A conformal image of the disc, of degree 13 and with twofold symmetry

The region is the image of |z| < 1 under f = z + z³/3 + z⁵/5 + z⁷/7 + z⁹/9 + z¹¹/11 + z¹³/52. Bound the lowest eigenvalue λ of the continuum −∇² with a hard wall.

Bounds are rounded outwards (lower ones down, upper ones up). Gaps and percentages come from the printed bounds.

Here f′ = 1 + z² + z⁴ + z⁶ + z⁸ + z¹⁰ + z¹²/4. As (1 − z²)f′ = 1 − 3z¹²/4 − z¹⁴/4 has a positive real part, f is close-to-convex and so one-to-one (Kaplan). Pulled back to the disc, with z = r exp(iθ), the problem is −∇²ψ = λ|f′|²ψ. The area is π(1 + 1/3 + 1/5 + 1/7 + 1/9 + 1/11 + 1/208) ≤ 1.88302π, so with j = 2.4048255…, Faber–Krahn gives λ ≥ j²/1.88302 ≥ 3.071. The trial state 1 − r² gives λ ≤ 1/(1/6 + 1/60 + 1/210 + 1/504 + 1/990 + 1/1716 + 1/43680) ≤ 5.217. The torsion function solves −∇²w₁ = |f′|² term by term:

source | term of w₁ | ∫source×w₁/π
1 | (1 − r²)/4 | 0.163389
r⁴ | (1 − r⁶)/36 | 0.030075
r⁸ | (1 − r¹⁰)/100 | 0.012706
r¹² | (1 − r¹⁴)/196 | 0.007051
r¹⁶ | (1 − r¹⁸)/324 | 0.004498
r²⁰ | (1 − r²²)/484 | 0.003124
r²⁴/16 | (1 − r²⁶)/10816 | 0.000144
2r² × cos 2θ | (r² − r⁴)/6 × cos 2θ | 0.025764
2r⁶ × cos 2θ | (r² − r⁸)/30 × cos 2θ | 0.011180
2r¹⁰ × cos 2θ | (r² − r¹²)/70 × cos 2θ | 0.006304
2r¹⁴ × cos 2θ | (r² − r¹⁶)/126 × cos 2θ | 0.004064
2r¹⁸ × cos 2θ | (r² − r²⁰)/198 × cos 2θ | 0.002845
r²²/2 × cos 2θ | (r² − r²⁴)/1144 × cos 2θ | 0.000526
2r⁴ × cos 4θ | (r⁴ − r⁶)/10 × cos 4θ | 0.007125
2r⁸ × cos 4θ | (r⁴ − r¹⁰)/42 × cos 4θ | 0.004017
2r¹² × cos 4θ | (r⁴ − r¹⁴)/90 × cos 4θ | 0.002588
2r¹⁶ × cos 4θ | (r⁴ − r¹⁸)/154 × cos 4θ | 0.001810
r²⁰/2 × cos 4θ | (r⁴ − r²²)/936 × cos 4θ | 0.000335
2r⁶ × cos 6θ | (r⁶ − r⁸)/14 × cos 6θ | 0.002708
2r¹⁰ × cos 6θ | (r⁶ − r¹²)/54 × cos 6θ | 0.001736
2r¹⁴ × cos 6θ | (r⁶ − r¹⁶)/110 × cos 6θ | 0.001209
r¹⁸/2 × cos 6θ | (r⁶ − r²⁰)/728 × cos 6θ | 0.000223
2r⁸ × cos 8θ | (r⁸ − r¹⁰)/18 × cos 8θ | 0.001114
2r¹² × cos 8θ | (r⁸ − r¹⁴)/66 × cos 8θ | 0.000771
r¹⁶/2 × cos 8θ | (r⁸ − r¹⁸)/520 × cos 8θ | 0.000141
2r¹⁰ × cos 10θ | (r¹⁰ − r¹²)/22 × cos 10θ | 0.000407
r¹⁴/2 × cos 10θ | (r¹⁰ − r¹⁶)/312 × cos 10θ | 0.000074
r¹²/2 × cos 12θ | (r¹² − r¹⁴)/104 × cos 12θ | 0.000013

The last column adds up to m₁ ≤ 0.29595. The disc with the same torsional rigidity πm₁ has a lower level (Kohler-Jobin), so λ ≥ j²/√(8m₁) ≥ 3.7584. Iterate −∇²wₙ₊₁ = |f′|²wₙ exactly, with mₙ = ∫|f′|²wₙ/π and m₀ = area/π. Then wₙ has the energy m₂ₙ₋₁/m₂ₙ, an upper bound, and the variance m₂ₙ₋₂/m₂ₙ − (m₂ₙ₋₁/m₂ₙ)². From below, Payne–Rayner's (∫ψ)² ≥ (4π/λ)∫ψ² gives λ²ⁿ⁺¹ ≥ 4/m₂ₙ, and Temple can use λ₂ ≥ 6.14, twice Faber–Krahn's bound (Krahn–Szegő).

n | m₂ₙ₋₁ | m₂ₙ | variance | Payne–Rayner | Temple | upper | Temple's gap/upper | time so far
1 | 0.295941 | 0.0613394 | 7.42 | 4.0250 | no bound | 4.825 | – | 9 ms
2 | 0.0131471 | 0.00284154 | 0.18 | 4.2628 | 4.507 | 4.6268 | 2.6% | 60 ms
3 | 0.000615976 | 0.000133691 | 0.026 | 4.3593 | 4.590 | 4.6075 | 0.38% | 0.2 s

The best mixtures of the first two, three and four iterates put λ in [4.536, 4.615], [4.5995, 4.6032] and [4.602997, 4.603021]. Against the last upper bound, Faber–Krahn is 33% too low, and Kohler-Jobin 18%.